The bottom of a frustrated band on an infinite decorated chain of four sites per cell

The operator cᵢ† puts a particle on site i. H is the sum of h over all shifts of the site numbers by multiples of 4. Enclose the lowest one-particle energy E₀ for
  (a) h = (c₁†c₃ − c₁†c₄ − c₂†c₄ − c₃†c₆ − c₃†c₇ + c₄†c₆ − c₄†c₈ + h.c.) − c₁†c₁ + 2c₂†c₂ − c₃†c₃
  (b) h = (c₁†c₃ − c₁†c₄ + c₂†c₄ + c₃†c₆ + c₃†c₇ + c₄†c₆ + c₄†c₈ + h.c.) + c₄†c₄
  (c) h = (2c₁†c₃ − c₁†c₄ + 2c₂†c₄ + 2c₃†c₆ − c₃†c₇ − c₄†c₆ − c₄†c₈ + h.c.) − c₁†c₁ + c₂†c₂ + c₃†c₃ + c₄†c₄
  (d) h = (−c₁†c₃ − c₁†c₄ + c₂†c₄ − 2c₃†c₆ − 2c₃†c₇ + c₄†c₆ − c₄†c₈ + h.c.) + c₁†c₁ + c₂†c₂ + c₃†c₃ + c₄†c₄

Bounds are rounded outwards (lower ones down, upper ones up). Percentages come from the rounded numbers as printed.

(a) For amplitudes that gain a phase z = exp(ik) per cell, H becomes
  [−1, 0, 1, −1]
  [0, 2, −z⁻¹, −1 + z⁻¹]
  [1, −z, −1 − z − z⁻¹, 0]
  [−1, −1 + z, 0, −z − z⁻¹]
Making every hopping negative can only lower E₀, as replacing ψ by |ψ| shows. The least ratio Hψ/ψ of any positive ψ is then a lower bound (Barta). With all hoppings negative and z = 1, (4, 3, 7, 5) goes to (−16, −11, −28, −20), so E₀ ≥ −4.

With the true signs, and x = cos k in [−1, 1], the leading minors of H + 3.7 are
  2.7
  15.39
  −30.78x + 33.153 ≥ 2.373, least at x = 1
  50.76x² − 143.412x + 93.6961 ≥ 1.0441, least at x = 1
The last is never negative and the others are positive, so by Sylvester's criterion E₀ ≥ −3.7. But det(H + 3.6) = 47.84x² − 129.024x + 79.6816 is −1.5024 at x = 1, so a level lies below −3.6.

Hence −3.7 ≤ E₀ ≤ −3.6, a gap of 2.8% of the upper bound's depth below the spectrum's mean (at 0). Numerically (uncertified) E₀ ≈ −3.6620, so the upper bound has 62% of the slack.

(b) Now H(z) is
  [0, 0, 1, −1]
  [0, 0, z⁻¹, 1 + z⁻¹]
  [1, z, z + z⁻¹, 0]
  [−1, 1 + z, 0, 1 + z + z⁻¹]
With all hoppings negative and z = 1, (4, 6, 7, 7) goes to (−14, −21, −24, −23), so E₀ ≥ −7/2 = −3.5.

With the true signs, the leading minors of H + 2.9 are
  2.9
  8.41
  16.82x + 18.589 ≥ 1.769, least at x = −1
  22.04x² + 72.556x + 52.2671 ≥ 1.7511, least at x = −1
So E₀ ≥ −2.9. But det(H + 2.8) = 20.16x² + 63.808x + 43.6176 is −0.0304 at x = −1, so a level lies below −2.8.

Hence −2.9 ≤ E₀ ≤ −2.8, a gap of 3.3% of the upper bound's depth below the spectrum's mean (at 1/4). Numerically E₀ ≈ −2.8019, so the lower bound has 98% of the slack.

(c) Now H(z) is
  [−1, 0, 2, −1]
  [0, 1, 2z⁻¹, 2 − z⁻¹]
  [2, 2z, 1 − z − z⁻¹, 0]
  [−1, 2 − z, 0, 1 − z − z⁻¹]
With all hoppings negative and z = 1, (8, 8, 9, 9) goes to (−35, −37, −41, −41), so E₀ ≥ −37/8 ≥ −4.63.

With the true signs, the leading minors of H + 3.6 are
  2.6
  11.96
  −23.92x + 26.216 ≥ 2.296, least at x = 1
  27.04x² − 79.424x + 55.6336 ≥ 3.2496, least at x = 1
So E₀ ≥ −3.6. But det(H + 3.5) = 25x² − 67.5x + 41.3125 is −1.1875 at x = 1, so a level lies below −3.5.

Hence −3.6 ≤ E₀ ≤ −3.5, a gap of 2.5% of the upper bound's depth below the spectrum's mean (at 1/2). Numerically E₀ ≈ −3.5288, so the lower bound has 71% of the slack.

(d) Now H(z) is
  [1, 0, −1, −1]
  [0, 1, −2z⁻¹, 1 + z⁻¹]
  [−1, −2z, 1 − 2z − 2z⁻¹, 0]
  [−1, 1 + z, 0, 1 − z − z⁻¹]
With all hoppings negative and z = 1, (2, 4, 7, 3) goes to (−8, −16, −31, −13), so E₀ ≥ −31/7 ≥ −4.43.

With the true signs, the leading minors of H + 4.2 are
  5.2
  27.04
  −108.16x + 114.608 ≥ 6.448, least at x = 1
  257.92x² − 777.328x + 524.8416 ≥ 5.4336, least at x = 1
So E₀ ≥ −4.2. But det(H + 4.1) = 248.88x² − 729.726x + 478.4401 is −2.4059 at x = 1, so a level lies below −4.1.

Hence −4.2 ≤ E₀ ≤ −4.1, a gap of 2.0% of the upper bound's depth below the spectrum's mean (at 1). Numerically E₀ ≈ −4.1325, so the lower bound has 68% of the slack.